Gap at charge neutrality of a Dirac cone in a rectangular superlattice with plane group p2gg

In the infinite plane, H = σ·p + U + mσz with p = −i∇ and

U = 0.4 C₂
m = 0.1 + 0.8 C₁
C₁ = cos x cos y
C₂ = sin 2x sin y

The coordinates are the phases of the reciprocal basis vectors b₁ and b₂, the second anticlockwise of the first, and energies are in units of ħ|b₁| times the cone's velocity. Reciprocal vectors G = (h, j) have integer entries, and |G|² = h² + 0.75j². Number the bands in order as …, −1, 1, …, continuing from the bare cones. Bound Δ = min E₁(k) − max E₋₁(k).

Bounds, including those on ‖W‖ and |k| below, are rounded outwards (lower ones down, upper ones up). Percentages and bounds on Δ come from the printed numbers.

Subdivision bounds the two entries of W = U + mσz: −0.71 ≤ 0.1 + 0.8 C₁ + 0.4 C₂ ≤ 0.91 and −0.91 ≤ −0.1 − 0.8 C₁ + 0.4 C₂ ≤ 0.71. So ‖W‖ ≤ 0.91.

H has no lowest level, so a truncated matrix A gives no bound by itself. In the window |E| < 0.57, and for |k| ≤ 0.662, an omitted wave keeps a margin d = |G| − 0.662 − 0.91 − 0.57. If every d is positive, the omitted block of H − E has an inverse between ±1/d, even while W is being switched on. So by the Schur complement, with N states kept, bands −1 and 1 lie between levels N/2 and N/2 + 1 of A − R and the same levels of A + R, where R = Σ W|p⟩⟨p|W/d over the omitted states. A bound counts only if it falls inside the window. Where a coarse search puts the edges:

states | least d | E₋₁ at Γ, in A | certified | E₁ at Γ, in A | certified
18 | (√3 − 0.662) − 1.48 ≈ −0.41 | −0.0833 | no bound | 0.0833 | no bound
42 | (√6.75 − 0.662) − 1.48 ≈ 0.46 | −0.0833 | [−0.092, −0.075] | 0.0833 | [0.075, 0.092]
94 | (√13 − 0.662) − 1.48 ≈ 1.46 | −0.08348 | [−0.08361, −0.08334] | 0.08348 | [0.08334, 0.08361]
158 | (√22.75 − 0.662) − 1.48 ≈ 2.63 | −0.08347 | [−0.08347, −0.08346] | 0.08347 | [0.08346, 0.08347]

In A, E₋₁ is too low with 94 states and too high with 18 or 42 states, and E₁ is too low with 18 or 42 states and too high with 94 states. The lattice's symmetries, with the spin turned to match and time reversed for each reflection, leave 1/4 of the zone, a quadrilateral with corners Γ = (0, 0), Y = (0, 1/2), X = (1/2, 0) and S = (1/2, 1/2).

k | bare cones | E₋₁ | E₁
Γ | 0, 0 | [−0.084, −0.083] | [0.083, 0.084]
Y | −0.43, 0.43 | [−0.405, −0.404] | [0.404, 0.405]
X | −0.50, 0.50 | [−0.450, −0.449] | [0.449, 0.450]
S | −0.66, 0.66 | [−0.492, −0.491] | [0.491, 0.492]

A is affine in k. On a triangle, the top Ritz value of A + R in the centre's states up to band −1 is convex, and so greatest at a corner. Six triangles give E₋₁ ≤ −0.036:

corners | top Ritz value there
Γ, (0, 1/4), (1/4, 1/4) | −0.038, −0.191, −0.283
Γ, (1/4, 0), (1/4, 1/4) | −0.036, −0.221, −0.288
(0, 1/4), Y, (1/4, 1/4) | −0.207, −0.387, −0.259
(1/4, 0), X, (1/4, 1/4) | −0.234, −0.436, −0.269
(1/4, 1/4), Y, S | −0.296, −0.335, −0.446
(1/4, 1/4), X, S | −0.296, −0.398, −0.450

For E₁, add to A − R a large multiple of the projector on the centre's states up to band −1. By its rank, the least eigenvalue is still at most the level that bounds E₁. That is concave, and so least at a corner. Six triangles give E₁ ≥ 0.036:

corners | least eigenvalue there
Γ, (0, 1/4), (1/4, 1/4) | 0.038, 0.191, 0.283
Γ, (1/4, 0), (1/4, 1/4) | 0.036, 0.221, 0.288
(0, 1/4), Y, (1/4, 1/4) | 0.207, 0.386, 0.259
(1/4, 0), X, (1/4, 1/4) | 0.234, 0.436, 0.269
(1/4, 1/4), Y, S | 0.296, 0.334, 0.446
(1/4, 1/4), X, S | 0.296, 0.398, 0.450

Conversely, E₋₁ ≥ −0.08347 at Γ and E₁ ≤ 0.08347 there too, so Δ ≤ 0.16694. The slack is the distance to that, as a share of its size. Now bisect the worst cell repeatedly, each half keeping its parent's bound if that is better.

triangles | max E₋₁ ≤ | min E₁ ≥ | Δ ≥ | slack | time
6 + 6 | −0.036 | 0.036 | 0.072 | 57% | 0.5 s
24 + 24 | −0.08313 | 0.08313 | 0.16626 | 0.41% | 2.3 s

So 0.16626 ≤ Δ ≤ 0.16694. Discarding the cells whose bounds rule them out puts the maximum within 0.016 of Γ and the minimum within 0.016 of Γ, up to symmetry.